A particle in a floor plan of six rectangles

· A ·
B C D
E F ·

The columns are 3, 3 and 1 wide, and the rows, from the top, 1, 2 and 1 high. Bound the lowest eigenvalue λ of the continuum −∇² in the lettered region, with ψ = 0 on its walls. Is the five-point finite-difference eigenvalue a bound here?

Bounds are rounded outwards (lower ones down, upper ones up). Gaps and percentages come from the printed bounds.

Enlarging the region lowers λ, so the enclosing 7×4 box gives λ ≥ π²(1/49 + 1/16) ≥ 0.8182. Rounding it into a disc of the same area 23 also lowers it (Faber–Krahn), so λ ≥ 2.4048²π/23 ≥ 0.7899. Along a wall-to-wall chord of length ℓ, the kinetic energy is at least π²/ℓ² per unit probability. Summed over the axis-parallel chords through a point, 1/ℓ² is 1/49 + 1/16 = 65/784 in C; 1/36 + 1/16 = 13/144 in F; 1/49 + 1/9 = 58/441 in B; 1/36 + 1/9 = 5/36 in E; 1/16 + 1/9 = 25/144 in A; 1/49 + 1/4 = 53/196 in D. So λ ≥ 65π²/784 ≥ 0.8182.

The inscribed 6×3 rectangle BCEF gives λ ≤ 5π²/36 ≤ 1.371. A better trial state mixes the normalized ground states of three rectangles, each extended by zero: u₁ on BCEF (6×3, level 1.371), u₂ on ACF (3×4, level 1.714) and u₃ on BCD (7×2, level 2.669). Where they overlap, (∫uᵢuⱼ, ∫∇uᵢ·∇uⱼ) is (0.534, 0.477) for u₁u₂; (0.781, 1.02) for u₁u₃; (0.610, 0.500) for u₂u₃. These are rounded to the safe side, and ψ = 10u₁ + 5u₂ + u₃ has ∫ψ² ≥ 201.12 and ∫|∇ψ|² ≤ 255.719, so λ ≤ 1.272.

Hersch's method gives each shared edge its own number p, and adds p∫ψ² over that edge to the energy on one side and −p∫ψ² on the other, which changes nothing in total. Each rectangle then separates into intervals with these Robin coefficients at their ends (∞ at walls), and λ is at least the lowest rectangle's level. The table gives each interval's two coefficients and its ground state, with rounded constants and coordinates measured within the rectangle, and adds up the exact levels, each rounded down.

rectangle | x ends: ground state | y ends: ground state | level ≥
A | (∞, ∞): sin(πx/3) | (−1, ∞): (1−y) | 1.096
B | (∞, −0.4): sinh(0.263x) | (0.6, ∞): sin(1.05(2−y)) | −0.070 + 1.093 = 1.023
C | (0.4, 1.4): sin(0.589(3−x) + 0.40) | (0.8, 1): cos(0.825y − 0.77) | 0.347 + 0.681 = 1.028
D | (−1.4, ∞): sinh(1.14(1−x)) | (∞, ∞): sin(πy/2) | −1.301 + 2.467 = 1.166
E | (∞, −0.3): sin(0.181x) | (∞, −0.6): sin(1.05y) | 0.032 + 1.108 = 1.140
F | (0.3, ∞): sin(0.665(3−x)) | (∞, −0.8): sin(0.759y) | 0.442 + 0.576 = 1.018

Hence λ ≥ 1.018, set by F. Subdividing tightens this. Each row below uses the optimal p on its grid for the lower bound, and Rayleigh–Ritz with piecewise biquadratic functions for the upper one. Graded parts grow as 1:3:5:… from both ends.

parts per side | numbers p | functions | lower | upper | gap/upper | time
1 | 6 | 13 | 1.037 | 1.123 | 7.7% | 5 ms
2 equal | 36 | 73 | 1.051 | 1.112 | 5.5% | 8 ms
4 equal | 168 | 337 | 1.074 | 1.106 | 2.9% | 20 ms
8 equal | 720 | 1441 | 1.088 | 1.103 | 1.4% | 50 ms
8 graded | 720 | 1441 | 1.0950 | 1.1015 | 0.59% | 50 ms
16 graded | 2976 | 5953 | 1.0992 | 1.1012 | 0.18% | 0.3 s

The certificate's 1.018 closes 71% of the gap between the chords' 0.8182 and the upper bound 1.1012.

On a box, the five-point Laplacian always underestimates λ. On this region it gives, in floating point:

spacing | inner points | eigenvalue | verdict
1/2 | 71 | 1.1183 | too high
1/3 | 175 | 1.1137 | too high
1/4 | 325 | 1.1106 | too high
1/6 | 763 | 1.1072 | too high
1/8 | 1385 | 1.1055 | too high
1/12 | 3181 | 1.1038 | too high
1/16 | 5713 | 1.1030 | too high
1/24 | 12985 | 1.1022 | too high

So it is not a lower bound here.